Delsarte–Yudin and Cohn–Woo three-point bounds for 10 particles on the sphere S² with the softened repulsion 1/(r² + 1.2)³

N = 10 classical particles lie on the unit sphere in ℝ³, and r is the chord between two. The energy E sums 1/(r² + 1.2)³ over all 45 pairs, and E₀ is its minimum.

Bounds are rounded outwards (lower ones down, upper ones up). The percentages that pairs and triples leave or close come from the printed bounds.

With t = x·y = 1 − r²/2, a pair has f(t) = 1/(3.2 − 2t)³. The zonal polynomials of S² are P₁ = t, P₂ = (3t² − 1)/2, P₃ = (5t³ − 3t)/2, P₄ = (35t⁴ − 30t² + 3)/8, P₅ = (63t⁵ − 70t³ + 15t)/8, … By the addition theorem, each structure factor S_k = 1 + (1/5) Σ_pairs P_k(t) is a sum of squares. For h = Σ c_k P_k,
E = 50 c₀ − 5 h(1) + Σ_pairs (f − h) + 5 Σ_(k≥1) c_k S_k,
so E₀ ≥ 50 c₀ − 5 h(1) if h ≤ f and c₁, c₂, … ≥ 0.

Where should h touch f? The uniform moments are ⟨t^j⟩ = 0, 1/3, 0, 1/5, 0, … If S₁ to S_m vanished, a particle's 9 partners would have Σ t^j = 10⟨t^j⟩ − 1 = −1, 7/3, −1, 1, −1, … up to j = m. Rule m, the Gauss or Radau quadrature for these sums, puts w partners at each root t of a polynomial. As f's derivatives are nonnegative, its Hermite interpolant there is an h ≤ f. Each has c_k ≥ 0, and proves E₀ ≥ 5 Σ w f. The last column is the rule's own 1 + Σ w P_(m+1)(t), which no real configuration can make negative. All entries are calculated from the unrounded t and w.
m | polynomial | t (w) | f(t) | lower bound | S_(m+1)
1 | 9t + 1 | −1/9 (9) | 0.02495 | 1.122 | −3.3
2 | (t + 1)(6t − 1) | −1 (2.14), 1/6 (6.86) | 0.007112, 0.04245 | 1.531 | −2.8
3 | 9t² + 3t − 2 | −2/3 (4), 1/3 (5) | 0.01073, 0.06151 | 1.7523 | −0.65
4 | (t + 1)(5t² + t − 1) | −1 (0.56), −0.558 (3.79), 0.358 (4.66) | 0.007112, 0.01243, 0.06529 | 1.7758 | 2.1
At m = 5, 5t³ + 15t² + 3t − 3 has a root outside (−1, 1). Rule 4 has S₆ = 3.6, S₇ = −1.3, S₈ = 0.61, S₉ = 0.67, S₁₀ = 1.4. Imposing S_k ≥ 0 up to k = 18 gives 1.7790.

For an explicit h of degree 4, round the nodes to −1, −0.55, −0.55, 0.35, 0.35 (doubled where h is tangent). Calculated unrounded and shown to 5 decimals, f's divided differences are
order 0: 0.00711, 0.01258, 0.01258, 0.064, 0.064
order 1: 0.01215, 0.01755, 0.05714, 0.1536
order 2: 0.01201, 0.04398, 0.10718
order 3: 0.02369, 0.07022
order 4: 0.03447
h = 0.00711 + 0.01215(t + 1) + 0.01201(t + 1)(t + 0.55) + 0.02369(t + 1)(t + 0.55)² + 0.03447(t + 1)(t + 0.55)²(t − 0.35)
= 0.02938 + 0.05749t + 0.08476t² + 0.08401t³ + 0.03447t⁴
= 0.06452 + 0.10789 P₁ + 0.0762 P₂ + 0.0336 P₃ + 0.00788 P₄.
Here f − h = (t + 1)(t + 0.55)²(t − 0.35)² f⁽⁵⁾(ξ)/120 ≥ 0, h(1) = 0.2901 and E₀ ≥ 1.775.

Could real particles follow rule 4? Call its shells A, B, C. The polynomials ℓ_a = Σ ℓ_ak P_k that are 1 on shell a and 0 on the others are 0.2222 + 0.3333 P₁ + 1.1111 P₂, 0.0616 − 1.5851 P₁ − 1.6466 P₂, 0.7162 + 1.2517 P₁ + 0.5355 P₂. Sums of their products would be uniform averages, so a pair in shell c, at t, would carry 10 Σ ℓ_ak ℓ_bk P_k(t)/n_k − ℓ_a(1)δ_bc − ℓ_b(1)δ_ac triangles with the other sides a and b, where n_k = 1, 3, 5 counts harmonics. The table uses the unrounded t and ℓ, and takes each triangle on one of its sides.
ab on c | Gram determinant | count
AA on A | −4 | −0.741
AB on A | −2.428 | 1.409
AC on A | −0.412 | −1.113
BB on A | −1.247 | −2.914
BC on A | −0.04 | 5.291
CC on A | −0.513 | 0.48
BB on B | −0.283 | 1.526
BC on B | 0.472 | 1.687
CC on B | 0.288 | 2.195
CC on C | 0.707 | 1.817
The count is negative for AA on A, AC on A and BB on A. The count is positive, although a negative determinant forbids the triangle, for AB on A, BC on A, CC on A and BB on B.

For three distinct particles x, y, z let u = x·y, v = x·z, p = y·z − uv and q = (1 − u²)(1 − v²). The zonal polynomials of the azimuths about x become Q₀ = 1, Q₁ = p, Q₂ = 2p² − q, Q₃ = 4p³ − 3pq, Q₄ = 8p⁴ − 8p²q + q², Q₅ = 16p⁵ − 20p³q + 5pq², … Averaged over triples, M_k[i, j] = 8⟨u^i v^j Q_k⟩ + ⟨u^(i+j) (1 − u²)^k⟩ is positive semidefinite, by the same addition theorem, and the Gram determinant requires q ≥ p². A semidefinite program adds this up to total degree D, and interval arithmetic verifies its bound.
D | moments | nearest shells t (w) with w > 0.06, uncertified | lower bound | seconds
8 | 40 | …, −0.76 (1.3), −0.64 (0.8), −0.42 (2.1), 0.19 (0.4), 0.38 (4.2) | 1.78292 | 0.2
10 | 66 | …, −0.78 (1.5), −0.5 (2.4), 0.04 (0.7), 0.34 (2.7), 0.44 (1.5) | 1.78910 | 0.4
12 | 101 | …, −0.8 (1.3), −0.57 (2), −0.31 (0.8), 0.21 (1.4), 0.4 (3.2) | 1.79012 | 1.0
14 | 146 | …, −0.68 (1.5), −0.45 (1.5), −0.1 (0.4), 0.23 (1.6), 0.41 (3) | 1.790932 | 6.2
16 | 203 | …, −0.58 (0.7), −0.41 (1.4), 0.18 (1.6), 0.36 (0.4), 0.42 (2.8) | 1.7912167 | 9.9

The best of 1000 numerical descents has, numerically, the point group D4d and 2 kinds of site (8 + 2). Its pairs lie at t = −1 (×1), −0.760 (×8), −0.640 (×4), −0.424 (×8), 0.180 (×8), 0.400 (×8), 0.424 (×8), where f = 0.007112, 0.009512, 0.01112, 0.01507, 0.04366, 0.07231, 0.07691 (at the unrounded t). Its verified energy gives 1.7912167 ≤ E₀ ≤ 1.7912326. Pairs alone leave 0.68% of the upper bound. Triples close 32.0% of that at D = 8, 82.6% at D = 10, 90.9% at D = 12, 97.5% at D = 14 and 99.9% at D = 16, leaving 0.00089%.

At D = 10 the gain over pairs (uncertified) falls to 8% without M₁, 35% without M₂ and 73% without M₃. It stays above 95% without any one of q ≥ p², M₀, M₄ and M₅. At D = 16, no pair's slack can exceed the gap, so interval bounds on it show that a ground state has every r ≥ 0.51.